A one-dimensional mixture of three Bose gases and one Fermi gas with contact repulsion

Spinless particles fill an infinite line, with ħ = 1, total density 1 and pair potentials λc δ(x − x′). We bound the ground-state energy per particle, E, at λ = 0.05, 0.1, 0.5 and 10.

Species | Density | Mass | c with A | c with B | c with C | c with D
A (boson) | 0.2 | 1 | 6 | 1 | 0 | 4
B (boson) | 0.3 | 1.25 | 1 | 3 | 3 | 3
C (boson) | 0.4 | 4 | 0 | 3 | 6 | 1
D (fermion) | 0.1 | 4 | 4 | 3 | 1 | –

Bounds on E and e(γ) are rounded outwards (lower ones down, upper ones up). Gaps come from the printed numbers.

A Lieb–Liniger gas of density n, inverse mass μ and coupling g has the energy density μn³e(γ)/2, with γ = g/(μn). Here e rises from γ at weak coupling to π²/3, and is enclosed from its integral equation, at the unrounded γ. The lowest state of any symmetry is bosonic, so this is a lower bound for any set of species that share μ and g. Split H into such pieces, where the μ's of those that hold a species add to at most its 1/mass, and the g's of those that hold a pair to at most its λc. The pieces' energies add to a lower bound. Like fermions never meet, so their coupling counts as ∞.

λ | Piece | n | μ | g | γ | e(γ) ≥ | Energy
0.05 | BCD | 0.8 | 0.061 | 0.05 | 1.02 | 0.6511 | 0.01017
0.05 | AD | 0.3 | 0.189 | 0.185 | 3.26 | 1.418 | 0.00362
0.05 | BC | 0.7 | 0.12 | 0.1 | 1.19 | 0.7290 | 0.01500
0.05 | A | 0.2 | 0.811 | 0.115 | 0.709 | 0.4877 | 0.00158
0.05 | C | 0.4 | 0.069 | 0.15 | 5.43 | 1.837 | 0.00406
So E ≥ 0.0344. Unused coupling: AB 0.05, AD 0.015, BD 0.1.
0.1 | ABD | 0.6 | 0.12 | 0.071 | 0.986 | 0.6323 | 0.00819
0.1 | BCD | 0.8 | 0.076 | 0.1 | 1.64 | 0.9198 | 0.01790
0.1 | AD | 0.3 | 0.05 | 0.09 | 6.00 | 1.918 | 0.00129
0.1 | BC | 0.7 | 0.097 | 0.129 | 1.90 | 1.015 | 0.01689
0.1 | A | 0.2 | 0.83 | 0.439 | 2.64 | 1.254 | 0.00416
0.1 | C | 0.4 | 0.077 | 0.371 | 12.0 | 2.437 | 0.00600
0.1 | D | 0.1 | 0.004 | ∞ | ∞ | 3.289 | 0.00001
So E ≥ 0.0544. Unused coupling: AB 0.029, AD 0.239, BC 0.071, BD 0.129.
0.5 | ABD | 0.6 | 0.12 | 0.19 | 2.64 | 1.252 | 0.0162
0.5 | BCD | 0.8 | 0.13 | 0.5 | 4.81 | 1.736 | 0.0578
0.5 | AB | 0.5 | 0.43 | 0.31 | 1.44 | 0.8383 | 0.0225
0.5 | BC | 0.7 | 0.118 | 0.5 | 6.05 | 1.925 | 0.0390
0.5 | A | 0.2 | 0.45 | 2.5 | 27.8 | 2.865 | 0.0052
0.5 | C | 0.4 | 0.002 | 2 | 2500 | 3.284 | 0.0002
So E ≥ 0.140. Unused coupling: AD 1.81, BC 0.5, BD 0.81.
10 | BCD | 0.8 | 0.25 | 10 | 50.0 | 3.042 | 0.1947
10 | AB | 0.5 | 0.55 | 10 | 36.4 | 2.956 | 0.1016
10 | A | 0.2 | 0.45 | 50 | 556 | 3.266 | 0.0059
So E ≥ 0.302. Unused coupling: AD 40, BB 10, BC 20, BD 20, CC 50.

From above, a group of species shares one Lieb–Liniger wavefunction, with μ averaged over its particles and g over its pairs. Groups that overlap are independent, and add the mean field λc n n′ for each two of their species. Separate domains divide the line; n is then the density inside one, and its energy is weighted by its share.

λ | Group | Domain (share) | n | μ | g | γ | e(γ) ≤ | Energy
0.05 | A | 1 (1) | 0.2 | 1 | 0.3 | 1.50 | 0.8624 | 0.00345
0.05 | B | 1 (1) | 0.3 | 0.8 | 0.15 | 0.625 | 0.4404 | 0.00476
0.05 | C | 1 (1) | 0.4 | 0.25 | 0.3 | 3.00 | 1.353 | 0.01082
0.05 | D | 1 (1) | 0.1 | 0.25 | ∞ | ∞ | 3.290 | 0.00041
Mean field adds 0.03150, so E ≤ 0.0510.
0.1 | A | 1 (0.67) | 20/67 | 1 | 0.6 | 2.01 | 1.054 | 0.00939
0.1 | C | 1 (0.67) | 40/67 | 0.25 | 0.6 | 4.02 | 1.589 | 0.02832
0.1 | D | 1 (0.67) | 10/67 | 0.25 | ∞ | ∞ | 3.290 | 0.00092
0.1 | B | 2 (0.33) | 10/11 | 0.8 | 0.3 | 0.413 | 0.3111 | 0.03085
Mean field adds 0.01791, so E ≤ 0.0874.
0.5 | A | 1 (0.52) | 5/13 | 1 | 3 | 7.80 | 2.127 | 0.0315
0.5 | C | 1 (0.52) | 10/13 | 0.25 | 3 | 15.6 | 2.595 | 0.0768
0.5 | B | 2 (0.35) | 6/7 | 0.8 | 1.5 | 2.19 | 1.114 | 0.0982
0.5 | D | 3 (0.13) | 10/13 | 0.25 | ∞ | ∞ | 3.290 | 0.0243
So E ≤ 0.231.
10 | A | 1 (0.46) | 10/23 | 1 | 60 | 138 | 3.1966 | 0.06043
10 | C | 1 (0.46) | 20/23 | 0.25 | 60 | 276 | 3.2428 | 0.12260
10 | B | 2 (0.44) | 15/22 | 0.8 | 30 | 55.0 | 3.0635 | 0.17090
10 | D | 3 (0.1) | 1 | 0.25 | ∞ | ∞ | 3.2899 | 0.04112
So E ≤ 0.396.

Method | λ = 0.05 | λ = 0.1 | λ = 0.5 | λ = 10
E ≥, pieces of one species (0.03 s per λ) | 0.0194 | 0.0293 | 0.054 | 0.073
E ≥, pieces of up to two species (0.08 s) | 0.0331 | 0.0516 | 0.126 | 0.251
E ≥, pieces of up to three species (0.1 s) | 0.0344 | 0.0544 | 0.140 | 0.302
E ≥, pieces of up to four species (0.1 s) | 0.0344 | 0.0544 | 0.140 | 0.302
E ≤, all independent | 0.0510 | 0.0924 | 0.370 | 6.374
E ≤, one group | 0.9294 | 0.9294 | 0.930 | 0.930
E ≤, all apart | 0.0990 | 0.1617 | 0.410 | 0.782
E ≤, best grouping | 0.0510 | 0.0874 | 0.231 | 0.396
best gap/upper bound | 33% | 38% | 39% | 24%